Bounds from closed walks for the attractive Hubbard model on a chain with four-rings and four sites per cell at n = 1

Spin-½ electrons move on an infinite one-dimensional lattice with sites A, B, C and D in each cell. Each cell's bonds, with the far end's cell offset in brackets, are of four types:
  α: A–C
  β: B–C, A–B(1)
  γ: B–D
  δ: A–A(1), C–C(1)
Coordination numbers are 4 for A and C, 3 for B, and 1 for D.

  H = −Σ_bonds t T_ij + Σ_sites U d_i,

with T_ij = Σ_σ (c†_iσ c_jσ + h.c.), n_i = n_i↑ + n_i↓ and d_i = n_i↑ n_i↓. Here t = 1 and U = −6. There is n = 1 electron per site, and e is the ground-state energy per site. What do closed walks prove about e and ⟨d⟩?

Bounds are rounded outwards (lower ones down, upper ones up). Gaps come from the printed bounds, as does the percentage after “at least”, which is rounded down.

The Langer–Mattis bound. The lattice is bipartite, so averaging over particle–hole conjugation makes every ⟨n_iσ⟩ = ½. Then b_iσ = (2n_i,−σ − 1)c_iσ has {b, b†} = 1 and ⟨{c, b†}⟩ = 0, so c and b obey Pauli's principle as two orbitals would. Since d = (c†b + b†c)/4 + n_σ/2, H is quadratic in them apart from U/4 per site, and a level ε of the hopping matrix gives the block [[ε, −0.75], [−0.75, 0]] for each spin. Filling the negative levels gives
  e ≥ −1.5 − avg √(ε² + 2.25),
where avg is the mean over that matrix's spectrum. The Fermi sea in a staggered potential ±Δ, averaged over its sign, has ⟨d_i⟩ = ¼ + m_i², m_i being its staggered shift of ⟨n_i↑⟩. With |U|m² ≥ 2Δm − Δ²/|U|,
  e ≤ −1.5 + Δ²/6 − avg √(ε² + Δ²).

At wave number k the levels solve ε⁴ + (4 cos k)ε³ − (2 − 2 cos 2k)ε² − (6 cos k)ε − 1 − 2 cos 2k = 0. Let w count the walks of j steps to each site. Then Σw², averaged over the start, is M_2j = avg ε^2j.
  From A (and likewise C), by j:
    1: 1 on A(−1), C, A(1), B(1). Σw² = 4.
    2: 4 on A; 3 on C(1); 2 on C(−1), B; 1 on A(−2), D(1), A(2), B(2). Σw² = 37.
    3: 11 on C; 9 on A(−1), A(1); 8 on B(1); 5 on C(2); 3 on C(−2), B(−1); 2 on D; 1 on A(−3), D(2), A(3), B(3). Σw² = 398.
    4: 37 on A; 33 on C(1); 26 on C(−1); 22 on B; 16 on A(−2), A(2); 15 on B(2); 8 on D(1); 7 on C(3); 4 on C(−3), B(−2); 3 on D(−1); 1 on A(−4), D(3), A(4), B(4). Σw² = 4513.
    5: 118 on C; 101 on A(−1), A(1); 78 on B(1); 71 on C(2); 50 on C(−2); 45 on B(−1); 25 on A(−3), A(3); 24 on B(3); 22 on D; 15 on D(2); 9 on C(4); 5 on C(−4), B(−3); 4 on D(−2); 1 on A(−5), D(4), A(5), B(5). Σw² = 52662.
  From B, by j:
    1: 1 on A(−1), C, D. Σw² = 3.
    2: 3 on B; 2 on C(−1), A; 1 on A(−2), C(1). Σw² = 19.
    3: 8 on A(−1), C; 3 on C(−2), B(−1), D, A(1), B(1); 1 on A(−3), C(2). Σw² = 175.
    4: 22 on C(−1), A; 19 on B; 15 on A(−2), C(1); 4 on C(−3), B(−2), A(2), B(2); 3 on D(−1), D(1); 1 on A(−4), C(3). Σw² = 1863.
    5: 78 on A(−1), C; 45 on C(−2), A(1); 40 on B(−1), B(1); 24 on A(−3), C(2); 19 on D; 5 on C(−4), B(−3), A(3), B(3); 4 on D(−2), D(2); 1 on A(−5), C(4). Σw² = 21065.
  From D, by j:
    1: 1 on B. Σw² = 1.
    2: 1 on A(−1), C, D. Σw² = 3.
    3: 3 on B; 2 on C(−1), A; 1 on A(−2), C(1). Σw² = 19.
    4: 8 on A(−1), C; 3 on C(−2), B(−1), D, A(1), B(1); 1 on A(−3), C(2). Σw² = 175.
    5: 22 on C(−1), A; 19 on B; 15 on A(−2), C(1); 4 on C(−3), B(−2), A(2), B(2); 3 on D(−1), D(1); 1 on A(−4), C(3). Σw² = 1863.
    6: 78 on A(−1), C; 45 on C(−2), A(1); 40 on B(−1), B(1); 24 on A(−3), C(2); 19 on D; 5 on C(−4), B(−3), A(3), B(3); 4 on D(−2), D(2); 1 on A(−5), C(4). Σw² = 21065.
Carried on to j = 6, this gives M_2 = (2 × 4 + 3 + 1)/4 = 3, M_4 = (2 × 37 + 19 + 3)/4 = 24, M_6 = (2 × 398 + 175 + 19)/4 = 247.5, M_8 = (2 × 4513 + 1863 + 175)/4 = 2766, M_10 = 32063 and M_12 = 379687.5.

In x = ε², the square root has negative even derivatives and positive odd ones. So Gauss's quadrature overestimates its mean, and Radau's, with an extra node at x = 0, underestimates it.
  One Gauss node, at M_2: e ≥ −1.5 − √(3 + 2.25) ≥ −3.7913.
  One Radau node, at M_4/M_2 = 8 with weight M_2²/M_4 = 0.375, and Δ = 2.6: −1.5 + 169/150 − (0.625) × 2.6 − (0.375)√(8 + 6.76) gives e ≤ −3.4390.
More nodes are zeros of the orthogonal polynomials P_(j+1) = εP_j − a_j P_(j−1), with a_j = 3, 5, 3.7, 911/370, 379465/101121, ≈3.1298. Numbers marked ≈ are rounded from exact fractions, which the later steps use. An equation with ≈ has rounded coefficients, and the nodes solve the exact one. Each sum is of weight × square root, and its bound is certified from unrounded values.
  Gauss, to M_6: 10x² − 117x + 111 = 0 at 1.04141 and 10.65859; 0.79634 × 1.81422 + 0.20366 × 3.59285 ≈ 2.17646, so e ≥ −3.6765.
  Radau, to M_8, Δ = 2.6: 74x² − 1048x + 2279 = 0 at 2.68285 and 11.47931; 0.39974 × 2.60000 + 0.44229 × 3.07292 + 0.15797 × 4.27075 ≈ 3.07310, so e ≤ −3.4464.
  Gauss, to M_10: 5466x³ − 97922x² + 408324x − 227679 = 0 at 0.65745, 5.29746 and 11.95984; 0.67854 × 1.70512 + 0.19373 × 2.74726 + 0.12773 × 3.76959 ≈ 2.17071, so e ≥ −3.6708.
  Radau, to M_12, Δ = 2.6: x³ − 21.044x² + 119.03x − 138.04 ≈ 0 at 1.55634, 7.24394 and 12.24421; 0.27912 × 2.60000 + 0.48488 × 2.88381 + 0.12885 × 3.74218 + 0.10715 × 4.35938 ≈ 3.07330, so e ≤ −3.4466.
Walks of 16 steps give −3.6701 ≤ e ≤ −3.4466, and of 24 or 32 steps give −3.6700 ≤ e ≤ −3.4466, in <0.1 s. By Radau's rule the lower formula is at most −3.6699.

Anderson's bound instead spreads one cell of H − μN over equivalent terms of an operator h on the sites A0 C0 A1 B1 C1 D1, numbered from 1, and takes its lowest level over all particle numbers. Sites are named by position, so B1 is site B of cell 1. The best weights, at μ = −3, round to
  h = −(T_12 + T_35)/2 − 2(T_14 + T_45)/2 − T_46 − 2(T_13 + T_25)/2 − 12.68(d_1 + d_5)/2 + 0.68(d_2 + d_3)/2 − 6 d_4 − 6 d_6 + 6.34(n_1 + n_5)/2 − 0.34(n_2 + n_3)/2 + 3 n_4 + 3 n_6.
With 0, 1, 2, … electrons the lowest levels are about 0.00, −0.83, −2.04, −2.27, −2.70, −2.89, −3.062, −2.89, −2.70, −2.27, −2.04, −0.83, 0.00. The proved minimum gives e ≥ [−3.0618 − 3 × 4]/4 ≥ −3.7655.
Below, U varies, and the best bounds' gap is relative to U/2 minus the upper bound.
U | Langer–Mattis | cluster | upper bound | gap
−1.5 | −1.8578 | −2.1035 | −1.7732 | 8.3%
−3 | −2.4133 | −2.5991 | −2.2331 | 25%
−6 | −3.6700 | −3.7655 | −3.4466 | 50%
−12 | −6.4260 | −6.4545 | −6.2418 | 76%
−24 | −12.2378 | −12.2435 | −12.1239 | 92%
The cluster is better in no row. At large |U| the two formulas tend to U/2 − 6/|U| and U/2 − 3/|U|.

At U = −6, a matrix-product state of bond dimension 100 improves the upper bound to −3.5217, so at least 33% of the gap between the two 32-step bounds lies on the upper side. Thus −3.6700 ≤ e ≤ −3.5217. The lower bound comes from walks of 32 steps, by a separate certificate that is not shown. Since e is concave in U with slope ⟨d⟩, the chord to U = −1.5 gives ⟨d⟩ ≥ (−1.8578 + 3.5217)/4.5 ≥ 0.369, and that to U = −12 gives ⟨d⟩ ≤ (−3.5217 + 6.4260)/6 ≤ 0.485. Uncertified, the lower formula's slope is 0.439, and the best trial state has 0.434.